XY network of six spins with a staggered mode

With Pauli matrices X, Y, Z, and no cut-off on the quanta, whose energy is the unit,
H = h + a†a + gV(a + a†), g = 0.2,
h = 0.25(Z₁ + Z₂ + Z₃ + Z₄ + Z₅ + Z₆) + 0.5(X₁X₂ + Y₁Y₂ + X₂X₃ + Y₂Y₃ + X₂X₄ + Y₂Y₄ + X₂X₅ + Y₂Y₅ + X₂X₆ + Y₂Y₆ + X₃X₄ + Y₃Y₄ + X₄X₅ + Y₄Y₅),
V = Z₁ − Z₂ + Z₃ + Z₄ + Z₅ + Z₆.
Enclose the lowest energy E.

Bounds are rounded outwards (lower ones down, upper ones up). Gaps come from the printed numbers.

h has the lowest level −3.642. With |A|² = A†A, dropping |a + gV|² leaves h − 0.04V² ≥ −3.994, where
V² = 6 − 2(Z₁Z₂ − Z₁Z₃ − Z₁Z₄ − Z₁Z₅ − Z₁Z₆ + Z₂Z₃ + Z₂Z₄ + Z₂Z₅ + Z₂Z₆ − Z₃Z₄ − Z₃Z₅ − Z₃Z₆ − Z₄Z₅ − Z₄Z₆ − Z₅Z₆).
The bound ignores the commutators
C = [h, V] = 2i(X₁Y₂ − Y₁X₂ − X₂Y₃ + Y₂X₃ − X₂Y₄ + Y₂X₄ − X₂Y₅ + Y₂X₅ − X₂Y₆ + Y₂X₆),
D = [V, C] = −8(X₁X₂ + Y₁Y₂ + X₂X₃ + Y₂Y₃ + X₂X₄ + Y₂Y₄ + X₂X₅ + Y₂Y₅ + X₂X₆ + Y₂Y₆),
C†C = 40 − 8(Z₁Z₂ − X₁X₃ − Y₁Y₃ − X₁X₄ − Y₁Y₄ − X₁X₅ − Y₁Y₅ − X₁X₆ − Y₁Y₆ + Z₂Z₃ + Z₂Z₄ + Z₂Z₅ + Z₂Z₆ − X₃X₄ − Y₃Y₄ − X₃X₅ − Y₃Y₅ − X₃X₆ − Y₃Y₆ − X₄X₅ − Y₄Y₅ − X₄X₆ − Y₄Y₆ − X₅X₆ − Y₅Y₆).

Eigenstates have ⟨[H, Va]⟩ = ⟨(C − V)a − gV²⟩ = 0. Adding cg times this and its adjoint turns the square into |a + g(1 − c)V − gcC|², and leaves h − g²[(1 + c²)V² − c(1 − c)D + c²C†C]. Its lowest level, a lower bound on E for any c, is at least −3.947 at c = 0.05, −3.919 at 0.1, −3.907 at 0.15, −3.914 at 0.2 and −3.947 at 0.25 (near the best of eleven values tried, 20 ms in all). For c = 0.15 the operator is
h − 0.0409V² + 0.0051D − 0.0009C†C = −0.2814 + 0.25(Z₁ + Z₂ + Z₃ + Z₄ + Z₅ + Z₆) + 0.4592(X₁X₂ + Y₁Y₂ + X₂X₃ + Y₂Y₃ + X₂X₄ + Y₂Y₄ + X₂X₅ + Y₂Y₅ + X₂X₆ + Y₂Y₆) + 0.089(Z₁Z₂ + Z₂Z₃ + Z₂Z₄ + Z₂Z₅ + Z₂Z₆) − 0.0072(X₁X₃ + Y₁Y₃ + X₁X₄ + Y₁Y₄ + X₁X₅ + Y₁Y₅ + X₁X₆ + Y₁Y₆ + X₃X₅ + Y₃Y₅ + X₃X₆ + Y₃Y₆ + X₄X₆ + Y₄Y₆ + X₅X₆ + Y₅Y₆) − 0.0818(Z₁Z₃ + Z₁Z₄ + Z₁Z₅ + Z₁Z₆ + Z₃Z₄ + Z₃Z₅ + Z₃Z₆ + Z₄Z₅ + Z₄Z₆ + Z₅Z₆) + 0.4928(X₃X₄ + Y₃Y₄ + X₄X₅ + Y₄Y₅).

The adiabatic bound works with the coordinate q = (a + a†)/2 instead. The zero-point energy of an oscillator of frequency κ gives a†a ≥ (1 − κ²)q² − (1 − κ)/2, and what is left can be minimized at each q. The lowest level of h + 0.4qV is concave in q, so it lies above its chords, and its slope is at most 2.4 in size. At q = −1.4, −1.2, …, 1.4 it is at least −4.1, −3.857, −3.623, −3.493, −3.449, −3.417, −3.489, −3.643, −3.811, −3.994, −4.191, −4.405, −4.787, −5.179, −5.579. With κ = 0.3 the worst piece is −2.827 − 1.96q + 0.91q² − 0.35, at q ≈ 1.077, so E ≥ −4.233. A finer and wider grid gives −4.231 at κ = 0.3, and a coherent state at q = 0.5 gives E ≤ −3.840.

Ritz gives −3.822 with 1 quantum, −3.8650 with 2 and −3.87451 with 4. From below, E ≥ x if every 64×64 pivot Fₙ = h + n − x − (n + 1)g²VFₙ₊₁⁻¹V is positive, where a completed square shows Fₙ ≥ n/2 for large n. With that and Ritz at 18 quanta, E is in [−3.8746698, −3.8746697] (0.1 s). Relative to the shift from h's level (≈ 0.233) the gaps are 51% (square), 14% (commutator) and 153% (adiabatic).

uncertified means | h | V² | D | C†C
lowest level at c = 0 | −3.61 | 9.51 | 27.79 | 51.37
at c = 0.15 | −3.61 | 9.67 | 27.64 | 51.29
Ritz state, with ⟨a†a⟩ ≈ 0.24 | −3.58 | 9.71 | 27.19 | 51.32

As g varies, with the lower bounds on the left:
g | square | commutator (c) | adiabatic (κ) | E | coherent state
0.05 | −3.663 | −3.657 (0.15) | −3.749 (0.9) | [−3.655, −3.654] | −3.652
0.1 | −3.725 | −3.702 (0.15) | −3.871 (0.75) | [−3.694, −3.693] | −3.684
0.15 | −3.833 | −3.783 (0.15) | −4.010 (0.65) | [−3.764, −3.763] | −3.743
0.2 | −3.994 | −3.907 (0.15) | −4.231 (0.3) | [−3.875, −3.874] | −3.840
0.3 | −5.321 | −5.201 (0.1) | −5.596 (0.1) | [−5.146, −5.145] | −5.118
0.4 | −7.519 | −7.406 (0.05) | −7.816 (0.05) | [−7.344, −7.343] | −7.326